Se–H stretches of H₂Se with 2 quanta

In H₂Se, take 2 Se–H bonds that share their Se atom, and no other motion. With Δrᵢ a bond's extension and Morse parameters a = 1.62 Å⁻¹, let xᵢ = aᵢΔrᵢ ∈ ℝ, pᵢ = −i∂/∂xᵢ and yᵢ = 1 − exp(−xᵢ). Masses, angles and B3LYP/def2-TZVPP force constants, rounded, give in cm⁻¹

H = 44.5(p₁² + p₂²) − 0.02p₁p₂ + 33100(y₁² + y₂²) − 290y₁y₂.

With eigenvalues E₀ ≤ E₁ ≤ … counted by multiplicity, enclose the cluster E₃ to E₅, in which the bonds share 2 quanta. All claims are about this model, not about experiment.

Bounds, including derived ones and the highest Ritz value, are rounded outwards (lower ones down, upper ones up), and the fraction paid for each cross term is rounded up. Percentages come from the printed numbers.

Uncoupled, the Morse levels are 2427.303(v + ½) − 44.5(v + ½)². In products of those states the cluster's diagonal energies are 6992.2 for |20⟩, |02⟩; 7080.8 for |11⟩. Moving one quantum gives elements such as ⟨20|H|11⟩ = −7.3; for harmonic bonds 1 and 2 with a single quantum it would be −0.01·27.27 − 145/27.27 = −5.6, where 27.27 is √(33100/44.5). The eigenvalues of this block are the usual local-mode estimate, and are not bounds.

To count levels, pay for each cross term out of its two squares (2|ab| ≤ a² + b²). That leaves 0.999 of the pᵢ² terms and 0.995 of the yᵢ² terms, so H is at least a sum of Morse oscillators with levels 2420.016(v + ½) − 44.4555(v + ½)². It gives E₃ ≥ 6971, which is 19.8 too low. But it has just 6 states with at most 2 quanta, and the lowest of the others, |03⟩, proves E₆ ≥ 9124.3.

That is 2042 above the highest Ritz value in those 6 products, 7081.96, so Temple's inequality, with that Ritz vector's variance, gives E₅ ≥ 7081.90. For the other levels it would divide by spacings inside the cluster. Lehmann's method needs only the outer gap: if (H − λ)(H − 9124.3) is negative on a j-dimensional space, then E_(6−j) > λ. The table gives the distance between Lehmann's and Ritz's bounds before rounding (but with their floating-point margins), for three levels and for the widest in the cluster, which is also given relative to the cluster's spread of 91.1.

quanta in the basis | functions | E₀ | E₃ | E₅ | widest | widest/spread | time
≤ 2 | 6 | 0.00027 | 0.037 | 0.057 | 0.057 | 0.063% | 20 ms
≤ 4 | 15 | 1.8×10⁻⁶ | 0.0040 | 0.0045 | 0.0045 | 0.0049% | 20 ms
≤ 6 | 28 | 3.9×10⁻⁸ | 6.8×10⁻⁵ | 5.3×10⁻⁵ | 6.8×10⁻⁵ | 7.5×10⁻⁵% | 30 ms
≤ 8 | 45 | 2.5×10⁻⁸ | 1.5×10⁻⁶ | 1.0×10⁻⁶ | 1.5×10⁻⁶ | 1.6×10⁻⁶% | 30 ms

The best enclosures are 2404.95001 ≤ E₀ ≤ 2404.95002 and the following. The last column is the Ritz state's weight on products with all quanta in one bond, uncertified.

level | enclosure | block's eigenvalue | which is | weight
E₃ | [6990.79064, 6990.79065] | 6990.8090 | too high | 0.99
E₄ | [6992.34238, 6992.34240] | 6992.3650 | too high | 1.00
E₅ | [7081.92994, 7081.92995] | 7081.9514 | too high | 0.01

The same calculation encloses the lower clusters. The lowest 2 levels of a cluster span [10.563, 10.564] with 1 quantum and [1.5517, 1.5518] with 2. So for these Se–H bonds the span provably shrinks from 1 to 2 quanta.

Gaps and ratios use the printed bounds unless stated. Intermediate decimals and uncertified values are each rounded from full precision.